Raising a lower bound a few operators at a time: one Be–C σ bond and one C–N π bond of the molecule N#[C][Be][C]#N with its Be–C4 bond stretched to 3.50 Å

The molecule C₂BeN₂ (SMILES N#[C][Be][C]#N, with its heavy atoms numbered from the left), with its Be–C4 bond stretched from 1.68 to 3.50 Å. Bond lengths in Å: C4–N5 1.15. We keep 4 electrons in 4 localized RHF/6-31G orbitals, and freeze the other 26. Filled in the mean field: 1 = σ(Be–C4), 2 = π(C4–N5). Empty: 3 = σ*(Be–C4), 4 = π*(C4–N5).

Let a_p and b_p remove an up and a down electron from orbital p, and E_pq = a_p†a_q + b_p†b_q. Then H = Σ h_pq E_pq + ½ Σ (pq|rs) (E_pq E_rs − δ_qr E_ps) is defined by these rounded integrals, with h_pq = h_qp and (pq|rs) = (qp|rs) = (rs|pq). Any others are set to zero. That can drop small repulsion integrals, apart from their mean field, which we add to h. With that and the rounding, this H is only a model of the active space. Energies are in millihartree.
h11 = −1632, h22 = −1594, h33 = −1020, h44 = −1273, h13 = 295, h24 = −133
(11|11) = 510, (11|22) = 352, (11|33) = 317, (11|44) = 405, (22|22) = 517, (22|33) = 209, (22|44) = 520, (33|33) = 387, (33|44) = 231, (44|44) = 553
(12|12) = 26, (13|13) = 90, (14|14) = 48, (23|23) = 5, (24|24) = 156, (34|34) = 10
(11|13) = −122, (11|24) = 107, (22|13) = −92, (22|24) = −46, (33|13) = 25, (33|24) = 44, (44|13) = −113, (44|24) = −17
(12|14) = 34, (12|23) = −10, (12|34) = −15, (13|24) = −39, (14|23) = −14, (14|34) = −21, (23|34) = 6

E₀ is the lowest energy of this finite-basis H for N↑ = 2 up and N↓ = 2 down electrons. Write u_p = a_p†a_p and d_p = b_p†b_p for the occupations. ⟨H⟩ is linear in the moments, the expectation values of normal-ordered products, which make up the reduced density matrices (RDMs). As H is real, we can take the state to be real, so that a product and its adjoint have the same moment. We also average every state over exchanging up and down, so that ⟨d1⟩ = ⟨u1⟩ and so on. Minimizing ⟨H⟩ over all values of the moments that meet a chosen set of necessary conditions is a semidefinite program, and gives a lower bound (the variational 2-RDM method, or bootstrap).

The N-representability conditions that we impose are:
- Sum rules: ⟨(N↑ − 2)X⟩ = ⟨(N↓ − 2)X⟩ = 0, where X is 1, a_p†a_q or b_p†b_q.
- Box bounds: a product of occupations has a moment between 0 and 1, and any other moment is within ±0.5.
- ⟨A†A⟩ ≥ 0 for each single operator A that is a product of one or two creators or annihilators.
- The square O†O has ⟨O†O⟩ ≥ 0 for every real combination O of the operators in a chosen basis, so that their moment matrix ⟨A†B⟩ is positive semidefinite. It has a block for each way of changing N↑ and N↓, up to exchanging them: a†a (with b†b and 1), a†b, aa, ba, a†a†, a†b†, a and a†. Complete blocks give the P (pair), Q (hole pair) and G (particle–hole) conditions.

This H is small enough to diagonalize, so we do that first. To make a trial state, we take the main kets of the exact lowest state, and optimize and round their amplitudes. This trial state, which we don't normalize, gives an upper bound. In its kets, pq creates the singlet pair a_p†b_q† + a_q†b_p†, and pp creates a_p†b_p†.
ψ = 100|11 22⟩ − 22|22 33⟩ − 18|11 44⟩ + 14|13 22⟩ − 7|12 34⟩ + 5|33 44⟩ − 3|13 44⟩ − 3|22 44⟩ − 2|24 33⟩
Its energy is U ≈ −4125.480, and its correlation energy, counted from its first ket, is 56. The orbitals hold 1.86, 1.92, 0.14 and 0.08 electrons. By the gap we mean U minus the lower bound, and by a gain or loss a rise or fall of the lower bound. We also solve with complete blocks beforehand, and use that bound and E₀ to judge our progress and decide when to stop.

We start with these operators in the basis:
Complete blocks: a†b, ba
The bound is then −4358.9.

At each step we look for single operators or small groups that would rule out the current minimizer, and shortlist them, mainly by cheap estimates that use ψ. We try each candidate by solving again, and keep the one that raises the bound most per operator. Those that we show or work through are picked afterwards: the winner, and a sample that favours large gains and violations. Choices are made before rounding, and ties or very near ties are broken arbitrarily. Gains, losses and computed bounds follow from the rounded gaps, so a very small gain or loss shows as zero. Moments, matrix entries, weights and other diagnostics are each rounded from unrounded values, so they can disagree in the last digits, or show as zero when small. Numbers are computed in floating point unless they are called proved. Proved bounds are rounded outwards, and the windows between them come from the printed numbers, as do percentages. By the minimizer we mean the optimal moments, taken near their analytic centre if they aren't unique.

The dual solution is a certificate: it writes ⟨H⟩ as the bound plus nonnegative terms, such as weighted squares. A term's slack is its value in ψ, so the slacks add up to the gap and show where the bound, or ψ, falls short. In a tight certificate, an operator's square can therefore have a large weight only if the operator nearly annihilates ψ. A certificate's split into squares isn't unique, so squares that we quote in different places can come from different splits. In tables, O combines the new operators, and perhaps some already in the basis, so that its square has a negative average at the minimizer.

Step 1. The gap is 233.4. We try 22 candidates, and show 7.
Slack in each block or other part of the certificate, leaving out any that rounds to zero: box bounds 193, single operators 2, a†b 23, ba 15.
Terms with most slack, taking at most one from each block: 140(0.5 − ⟨u3a2†a4⟩) has 70; 96(0.5 + ⟨a1†a4†a3a2⟩) has 50.
The off-diagonal moments that lower the minimizer's energy most, relative to ψ, are ⟨u4a1†a3⟩ = 0.5 (0.00 in ψ; coefficient −368 in ⟨H⟩, counting every term with this moment), ⟨u1a2†a4⟩ = −0.50 (0.01 in ψ; coefficient 292 in ⟨H⟩) and ⟨a1†a4†a3a2⟩ = −0.5 (0.02 in ψ; coefficient 96 in ⟨H⟩).
add | O | ⟨O†O⟩ | in ψ | gain
a2†a1, a4†a3 | a2†a1 + 0.9 a4†a3 | −0.77 | 0.14 | 34.7
a2†a3, a4†a3 | a2†a3 + a4†a3 | −0.78 | 0.074 | 50.5
b2†b3, b4†b3 | b2†b3 + b4†b3 | −0.78 | 0.074 | 50.5
a2a1, a3a2, a4a3 | a3a2 + a4a3 − 0.6 a2a1 | −1.6 | 0.50 | 107.6
a3a1, a4a2 | a3a1 − a4a2 | −1.0 | 0.01 | 2.0
a3a2, a4a3 | a3a2 + a4a3 | −0.87 | 0.065 | 60.0
a1†a2†, a2†a3† | a2†a3† − 0.9 a1†a2† | −0.84 | 0.032 | 19.2
We keep a2a1, a3a2 and a4a3.

Step 2. The gap is 125.8. We try 22 candidates, and show 9.
Slack by part: box bounds 55, single operators 6, a†b 23, aa 19, ba 23.
Terms with most slack: 96(0.5 + ⟨a1†a4†a3a2⟩) has 50; the square of a4a3 + 0.4 a3a2 − 0.29 a2a1 with weight 175 has 19; the square of b4a4 − 0.53 b4a2 − 0.53 b2a4 + 0.39 b2a2 + … with weight 245 has 10.
Off the diagonal, the energy is lowered most by ⟨a1†a4†a3a2⟩ = −0.5 (0.02 in ψ; coefficient 96 in ⟨H⟩), ⟨d1a1†a3⟩ = 0.22 (0.13 in ψ; coefficient −488 in ⟨H⟩), ⟨a1†a2†a4a3⟩ = 0.26 (0.00 in ψ; coefficient −100 in ⟨H⟩) and ⟨a2†b2†b4a4⟩ = −0.25 (−0.17 in ψ; coefficient 312 in ⟨H⟩).
The minimizer has ⟨a1†a3†a4a2⟩ = 0.5 (0.00 in ψ; coefficient −4 in ⟨H⟩), ⟨u1u3⟩ = 0.04 and ⟨u2u4⟩ = 0. For O = a3a1 − a4a2,
⟨O†O⟩ = ⟨u1u3⟩ + ⟨u2u4⟩ − 2⟨a1†a3†a4a2⟩ = 0.04 + 0.00 − 1.00 = −0.96, against 0.01 in ψ.
Adding a3a1 and a4a2 would constrain ⟨a1†a3†a4a2⟩, whose box-bound term has slack 2. They gain 2.0, though neither helps alone. The new minimizer satisfies this square mainly by moving ⟨a1†a3†a4a2⟩ from 0.5 to 0.00.
Other candidates:
add | O | ⟨O†O⟩ | in ψ | gain
a1†a3, a2†a4, b3†b1 | a1†a3 − a2†a4 + 0.4 b3†b1 | −1.0 | 0.09 | 44.9
a1†a3, a2†a4, b4†b2 | a2†a4 − 0.9 a1†a3 + 0.3 b4†b2 | −0.84 | 0.082 | 46.3
a2†a1, a4†a3 | a2†a1 + 0.9 a4†a3 | −0.77 | 0.14 | 40.0
b1†b2, b3†b4 | b3†b4 + 0.9 b1†b2 | −0.85 | 0.14 | 47.2
b1†b3, b2†b4 | b2†b4 − 0.9 b1†b3 | −0.68 | 0.13 | 35.3
a4a1 | a4a1 + 0.9 a3a2 | −0.85 | 0.13 | 49.1
a1†a3†, a2†a4† | a1†a3† − a2†a4† | −1.0 | 0.01 | 2.0
a2†b2†, a4†b4† | a2†b2† + 0.3 a4†b4† | −0.067 | 0.013 | 4.6
We keep a4a1, which takes a pair from σ(Be–C4) and π*(C4–N5).

Step 3. The gap is 76.7. We try 24 candidates, and show 6.
Slack by part: box bounds 2, single operators 1, a†b 22, aa 28, ba 24.
Off the diagonal, the energy is lowered most by ⟨d1a1†a3⟩ = 0.21 (0.13 in ψ; coefficient −488 in ⟨H⟩), ⟨a1†a2†a4a3⟩ = 0.26 (0.00 in ψ; coefficient −100 in ⟨H⟩), ⟨a2†b2†b4a4⟩ = −0.25 (−0.17 in ψ; coefficient 312 in ⟨H⟩) and ⟨a1†b2†b4a3⟩ = 0.18 (0.06 in ψ; coefficient −156 in ⟨H⟩).
Gains from some candidates: a1†a2 and a4†a3 → 1.7; b2†b1 and b3†b4 → 1.9; a3a1 and a4a2 → 2.0; a1†a3† and a2†a4† → 2.0; a1†b1†, a1†b3† and a3†b3† → 3.5; a2†b2† and a4†b4† → 4.2.
A larger group can help where its members can't. So when progress is slow, we may also add many of a block's operators at once, and repeatedly drop those that the certificate needs least. Of the groups along the way that are small enough for one step (never over 14) and keep over 15% of the gain that the pruning starts with, we take the one that gains most per operator. Blocks that are hardly violated or lack fewer than four operators are left out. A dash means that the operators added gain too little to be worth pruning, or that pruning left no such group.
block | lowest eigenvalue if complete | missing operators | gain from all | group left by pruning | its gain | per operator
a†a | −0.52 | 33 | 68.6 | 1, u1, a1†a3, a2†a4, a3†a1, u3, u4, d1, b1†b3, b3†b1, d3, b4†b2 | 56.6 | 4.7
a†a† | −0.48 | 6 | 2.0 | – | – | –
a†b† | −0.079 | 16 | 5.1 | – | – | –
We keep the constant, u1, a1†a3, a2†a4, a3†a1, u3, u4, d1, b1†b3, b3†b1, d3 and b4†b2.

If a square averages to −v at the minimizer, forcing it up to zero should raise the bound by about kv²/2, where k is its stiffness. A new operator often gains more than that, since it allows other squares too. One extra solve gives the stiffness of every square: 1/k = gᵀ(∇²Φ)⁻¹g, where g is the gradient of that average with respect to the independent moments, and Φ = −μ Σ log det is the interior-point solver's barrier, summed over the blocks and scalar inequalities, at the central path's point with μ = gap/200. These estimates can be a poor guide, so we leave them out at steps where box bounds account for much of the gap, and out of a step's table, or its set of worked examples, if that has an estimate far above the gap.

Step 4. The gap is 20.11. We try 20 candidates, and show 8.
Terms with most slack: the square of a2†a4 + 0.95 d1 + 0.59 u1 − 1.51 + … with weight 275 has 4.4; the square of b4a4 + 0.72 b4a2 + 0.72 b2a4 + 0.25 b3a3 + … with weight 171 has 2.9.
Off the diagonal, the energy is lowered most by ⟨a2†a4⟩ = 0.025 (0.010 in ψ; coefficient −532 in ⟨H⟩), ⟨a1†a3⟩ = 0.092 (0.098 in ψ; coefficient 1180 in ⟨H⟩), ⟨a1†b2†b4a3⟩ = 0.10 (0.06 in ψ; coefficient −156 in ⟨H⟩) and ⟨a1†b1†b4a4⟩ = −0.09 (−0.03 in ψ; coefficient 96 in ⟨H⟩).
The minimizer has ⟨a1†a3†a4a2⟩ = 0.5 (0.00 in ψ; coefficient −4 in ⟨H⟩), ⟨u1u3⟩ = 0.02 and ⟨u2u4⟩ = 0. For O = a3a1 − a4a2,
⟨O†O⟩ = ⟨u1u3⟩ + ⟨u2u4⟩ − 2⟨a1†a3†a4a2⟩ = 0.02 + 0.00 − 1.00 = −0.98, against 0.01 in ψ.
Adding a3a1 and a4a2 would give the enlarged matrix the lowest eigenvalue −0.49, whose eigenvector's square has stiffness 170, which suggests a gain of 20. They gain 2.00, though neither helps alone.
Other candidates:
add | lowest eigenvector of the enlarged matrix | eigenvalue −v | eigenvector's square in ψ | k | kv²/2 | gain
a1†a2, a4†a3 | 0.7 a1†a2 − 0.7 a4†a3 | −0.42 | 0.067 | 150 | 13 | 1.67
a4†a2 | 0.7 b1†b3 + 0.4 a1†a3 − 0.3 a2†a4 − 0.09 a4†a2 + … | −0.0066 | 0.0081 | 32000 | 0.70 | 1.00
b2†b4 | 0.6 a2†a4 + 0.4 b2†b4 + 0.4 b1†b3 − 0.3 + … | −0.0059 | 0.0090 | 10000 | 0.17 | 1.26
a1†a3†, a2†a4† | 0.7 a1†a3† − 0.7 a2†a4† | −0.49 | 0.003 | 170 | 20 | 2.00
a1†b1†, a1†b3†, a2†b2† | 0.6 a1†b3† − 0.6 a2†b2† − 0.5 a1†b1† | −0.025 | 0.015 | 4600 | 1.4 | 1.25
a1†b1†, a2†b2†, a4†b4† | 0.9 a2†b2† + 0.5 a1†b1† + 0.2 a4†b4† | −0.036 | 0.011 | 4600 | 3.0 | 3.21
a1†b1†, a3†b1† | 0.8 a3†b1† − 0.6 a1†b1† | −0.0033 | 0.0029 | 5200 | 0.03 | 0.04
We keep b2†b4, which moves an electron from π*(C4–N5) to π(C4–N5). Since b2†b4 puts an electron into the nearly full π(C4–N5), it nearly annihilates ψ, and its square averages to only 0.037 there. The new certificate has b2†b4 in the square of d1 + 0.78 u3 + 0.28 b2†b4 − 1.72 + …, with weight 234, and its cross terms with b2†b4 supply 132 of the coefficient 292 of ⟨u1a2†a4⟩ in ⟨H⟩.

Step 5. The gap is 18.85. We try 18 candidates, and show 9.
The minimizer has ⟨u3⟩ = 0.11 (0.07 in ψ) and ⟨u1d1⟩ = 0.871 (0.901 in ψ). For A = a1†b3† and B = a1†b1†,
⟨A†A⟩ = 1 − ⟨u1⟩ − ⟨u3⟩ + ⟨u1d3⟩ = 0.026
⟨A†B⟩ = −⟨a1†a3⟩ + ⟨d1a1†a3⟩ = 0.0419, ⟨B†B⟩ = 1 − 2⟨u1⟩ + ⟨u1d1⟩ = 0.051
So O = A − 0.7B has ⟨O†O⟩ = −0.0077, against 0.0043 in ψ.
Adding a1†b1† and a1†b3† would give eigenvalue −0.0054 and stiffness 7200, so we expect 0.10. They gain 0.15.
Other candidates:
add | eigenvector | −v | in ψ | k | kv²/2 | gain
a2†a1, a3†a4 | 0.7 a3†a4 − 0.7 a2†a1 | −0.45 | 0.036 | 170 | 17 | 1.82
a4†a2 | 0.5 b2†b4 + 0.5 a2†a4 − 0.4 a1†a3 + 0.1 a4†a2 + … | −0.0081 | 0.0067 | 28000 | 0.92 | 1.10
d4 | 0.6 u4 − 0.5 d4 + 0.3 d1 − 0.3 a1†a3 + … | −0.011 | 0.0049 | 3200 | 0.19 | 0.60
a3a1, a4a2 | 0.7 a4a2 − 0.7 a3a1 | −0.49 | 0.003 | 180 | 22 | 2.00
a1†a3†, a2†a4† | 0.7 a1†a3† − 0.7 a2†a4† | −0.49 | 0.003 | 180 | 22 | 2.00
a1†b1†, a1†b3†, a2†b2† | 0.6 a1†b3† − 0.6 a1†b1† − 0.5 a2†b2† | −0.023 | 0.014 | 4500 | 1.2 | 1.13
a1†b1†, a2†b2†, a4†b4† | 0.9 a2†b2† + 0.5 a1†b1† + 0.2 a4†b4† | −0.033 | 0.011 | 4100 | 2.2 | 2.69
a1†b2†, a2†b1†, a4†b3† | 0.7 a2†b1† + 0.7 a1†b2† − 0.1 a4†b3† | −0.0062 | 0.013 | 3200 | 0.06 | 0.11
We keep a4†a2, which moves an electron from π(C4–N5) to π*(C4–N5). To see why b2†b4 and a4†a2 go together, note that b2†b4|11 44⟩ = a4†a2|11 22⟩. These kets have amplitudes −18 and 100 in ψ, so they cancel in b2†b4 + 0.18 a4†a2. Its square averages to 0.0049 in ψ, against 0.037 for b2†b4 alone.

Step 6. The gap is 17.75. We try 19 candidates, and show 8.
(a) The minimizer has ⟨a1†a3†a4a2⟩ = 0.5 (0.00 in ψ; coefficient −4 in ⟨H⟩), ⟨u1u3⟩ = 0.03 and ⟨u2u4⟩ = 0. For O = a3a1 − a4a2,
⟨O†O⟩ = ⟨u1u3⟩ + ⟨u2u4⟩ − 2⟨a1†a3†a4a2⟩ = 0.03 + 0.00 − 1.00 = −0.97, against 0.01 in ψ.
Adding a3a1 and a4a2 would give eigenvalue −0.49 and stiffness 190, so we expect 23, except that a gain can't exceed the gap. They gain 2.00, though neither helps alone.
(b) The minimizer has ⟨u3⟩ = 0.12, ⟨u4⟩ = 0.05, ⟨u1u4⟩ = 0.03 and ⟨u2u3⟩ = 0.08. For O = b1†b4 + b2†b3,
⟨O†O⟩ = [⟨u4⟩ − ⟨u1u4⟩] + [⟨u3⟩ − ⟨u2u3⟩] − 2⟨a1†a3†a4a2⟩ = 0.02 + 0.04 − 1.00 = −0.94, against 0.012 in ψ.
Adding b1†b4 and b2†b3 would give eigenvalue −0.47 and stiffness 180, so we expect 20, except that a gain can't exceed the gap. They gain 1.90, though neither helps alone.
(c) The minimizer has ⟨u2d2⟩ = 0.870 (0.95 in ψ), ⟨a1†b1†b2a2⟩ = −0.027 (0.005 in ψ; coefficient 52 in ⟨H⟩), ⟨u1⟩ = 0.908, ⟨u2⟩ = 0.923, ⟨u1d1⟩ = 0.87, ⟨u4d4⟩ = 0.05, ⟨a1†b1†b4a4⟩ = −0.07 and ⟨a2†b2†b4a4⟩ = −0.185. For O = a2†b2† + 0.5 a1†b1† + 0.2 a4†b4†,
⟨O†O⟩ = [1 − 2⟨u2⟩ + ⟨u2d2⟩] + 0.25[1 − 2⟨u1⟩ + ⟨u1d1⟩] + 0.04[1 − 2⟨u4⟩ + ⟨u4d4⟩] + ⟨a1†b1†b2a2⟩ + 0.4⟨a2†b2†b4a4⟩ + 0.2⟨a1†b1†b4a4⟩ = 0.024 + 0.014 + 0.038 − 0.027 − 0.074 − 0.014 = −0.039, against 0.011 in ψ.
Adding a1†b1†, a2†b2† and a4†b4† would give eigenvalue −0.032 and stiffness 4400, so we expect 2.3. They gain 2.75.
Gains from other candidates: a1†a4 and a2†a3 → 1.90; a2†a1 and a3†a4 → 1.81; b2†b1 and b3†b4 → 1.81; a1†a3† and a2†a4† → 2.00; a1†b1†, a1†b3† and a2†b2† → 1.35.
We keep a3a1 and a4a2. Since a4a2 takes an electron from the nearly empty π*(C4–N5), it nearly annihilates ψ, and its square averages to only 0.0051 there. The new certificate has a4a2 in the square of a4a2 − 0.03 a3a1, with weight 68, and its cross terms with a4a2 supply all of the coefficient −4 of ⟨a1†a3†a4a2⟩ in ⟨H⟩.

With 20 operators added, the bound is −4141.23 and the gap is 15.75. We stop here to keep the program small.

To judge what completing one block would gain, we can add up kv²/2 over the negative eigenvectors that it would have at the last minimizer:
block | lowest eigenvalue | Σ kv²/2 | gain
a†a | −0.064 | 4.0 | 7.61
a†a† | 0 | 0 | 0.00
a†b† | −0.063 | 8.8 | 6.23
Completing every block, which gives all of P, Q and G, would leave a gap of 5.94. Adding the T1 and T2 conditions as well, ⟨O†O + OO†⟩ ≥ 0 for every cubic O, would leave 0.840.

The sum-of-squares certificate for the conditions that we chose, rounded to rational numbers and verified in exact arithmetic, proves E₀ ≥ −4141.24. These are some of its main squares:
weight | operator | slack
323 | b4a4 + 0.21 b2a2 + 0.16 b4a2 + 0.16 b2a4 + … | 1.8
263 | b3a3 + 0.33 b3a1 + 0.33 b1a3 + 0.15 b1a1 + … | 0.1
257 | d1 + 0.75 a2†a4 + 0.72 u3 − 1.66 + … | 2.9
183 | a4†b4 + 0.79 a2†b4 − 0.19 a4†b2 − 0.19 a1†b1 + … | 1.7
129 | a1†b3 − 0.27 a3†b3 + 0.21 a2†b4 + 0.17 a1†b1 + … | 0.3
50 | a1†a3 + 0.87 b1†b3 + 0.48 d3 + 0.45 u3 + … | 0.7
Note that b4a4|11 44⟩ = b2a2|11 22⟩. These kets have amplitudes −18 and 100 in ψ, so they cancel in b4a4 + 0.18 b2a2. Its square averages to 0.00095 in ψ, against 0.033 for b4a4 alone.

With the trial state, we have proved −4141.24 ≤ E₀ ≤ −4125.48, a window of 15.76, or 28% of ψ's correlation energy. Our earlier diagonalization gave E₀ ≈ −4126.26, so the lower bound is off by 14.98 and the upper by 0.78.